Matching powers in a factorization for a sech-type well on the line

(a) A particle on the line has H = −d²/dx² + V with V = (47/4) sech²x − 9 sech⁴x − 9 sech⁶x (ħ²/2m = 1). E₀ is its lowest energy. Choose the factorization so as to cancel as much of V as possible. Does it give E₀ exactly?
(b) As in (a), with V = (25/2) sech²x − 18 sech⁴x − 9 sech⁶x.

Bounds are rounded outwards (lower ones down, upper ones up). Gaps and percentages come from the rounded numbers as printed.

(a) The ground state has no node, so work among even states. Put y = sech²x ∈ (0, 1], so that y′ = −2y tanh x, tanh²x = 1 − y and V = 47y/4 − 9y² − 9y³.

For real W(x), integrating ‖ψ′ + Wψ‖² by parts gives H = A†A + U, with A = d/dx + W and U = V + W′ − W². As A†A ≥ 0, E₀ ≥ inf U, and a number lies under U if the difference can be written with no negative term. Take W = (b + ay) tanh x, and cancel the coefficients in U of
  y³: a² − 9 = 0, take a = 3
  y²: −a² + 2ab + 3a − 9 = 6b − 9 = 0, so b = 3/2

With W = (3/2 + 3y) tanh x,
  W′ = 9y² − 9y/2 and W² = 9/4 + 27y/4 − 9y³
  U = y/2 − 9/4
  U + 9/4 = y/2 ≥ 0
so E₀ ≥ −9/4 = −2.25, though not with equality, as U isn't constant.

It pays to cancel less. For W = (4/3 + 37y/12) tanh x,
  W′ = 37y²/4 − 29y/6 and W² = 16/9 + 58y/9 + 185y²/144 − 1369y³/144
  U = −16/9 + 17y/36 − 149y²/144 + 73y³/144
  U + 11/6 = 1/18 + 17y/36 − 149y²/144 + 73y³/144 = (1 − y)[y(19/36 − 73y/144) + 1/18] ≥ 0
so E₀ ≥ −11/6 > −1.834.

Upper bound. The mean energy of any trial state is at least E₀. The state ψ = (sech x)^a has ⟨yⁿ⁺¹⟩/⟨yⁿ⟩ = 2(a + n)/(2a + 2n + 1), and kinetic energy a²/(2a + 1). So ⟨H⟩ = a²/(2a + 1) + 47a/(2(2a + 1)) − 36a(a + 1)/((2a + 1)(2a + 3)) − 72a(a + 1)(a + 2)/((2a + 1)(2a + 3)(2a + 5)), which has a minimum near a = 3.65, and a = 4 gives E₀ ≤ 16/9 + 94/9 − 80/11 − 960/143 = −2270/1287 < −1.763.

So −1.834 ≤ E₀ ≤ −1.763, a gap of 3.9% of the binding energy. Numerically (uncertified) E₀ ≈ −1.8131. On the same scale the lower bounds −2.250 and −1.834 miss it by 24% and 1.2%, and the upper by 2.8%.

(b) Put y = sech²x ∈ (0, 1], so that y′ = −2y tanh x, tanh²x = 1 − y and V = 25y/2 − 18y² − 9y³.

Take W = (b + ay) tanh x, and cancel the coefficients in U of
  y³: a² − 9 = 0, take a = 3
  y²: −a² + 2ab + 3a − 18 = 6b − 18 = 0, so b = 3

With W = (3 + 3y) tanh x,
  W′ = 9y² − 3y and W² = 9 + 9y − 9y² − 9y³
  U = y/2 − 9
  U + 9 = y/2 ≥ 0
so E₀ ≥ −9, though not with equality, as U isn't constant.

It pays to cancel less. For W = (23/8 + 49y/16) tanh x,
  W′ = 147y²/16 − 13y/4 and W² = 529/64 + 299y/32 − 2107y²/256 − 2401y³/256
  U = −529/64 − 3y/32 − 149y²/256 + 97y³/256
  U + 137/16 = 19/64 − 3y/32 − 149y²/256 + 97y³/256 = (1 − y)[(1 − y)(45/256 + 97y/256) + 31/256] ≥ 0
so E₀ ≥ −137/16 > −8.563.

Upper bound. The state ψ = (sech x)^a has ⟨yⁿ⁺¹⟩/⟨yⁿ⟩ = 2(a + n)/(2a + 2n + 1), and kinetic energy a²/(2a + 1). So ⟨H⟩ = a²/(2a + 1) + 25a/(2a + 1) − 72a(a + 1)/((2a + 1)(2a + 3)) − 72a(a + 1)(a + 2)/((2a + 1)(2a + 3)(2a + 5)), which has a minimum near a = 5.34, and a = 5 gives E₀ ≤ 25/11 + 125/11 − 2160/143 − 1008/143 = −1218/143 < −8.517.

So −8.563 ≤ E₀ ≤ −8.517, a gap of 0.77% of the zero-point energy (5.96). Numerically (uncertified) E₀ ≈ −8.5433. On the same scale the lower bounds −9.000 and −8.563 miss it by 7.7% and 0.33%, and the upper by 0.44%.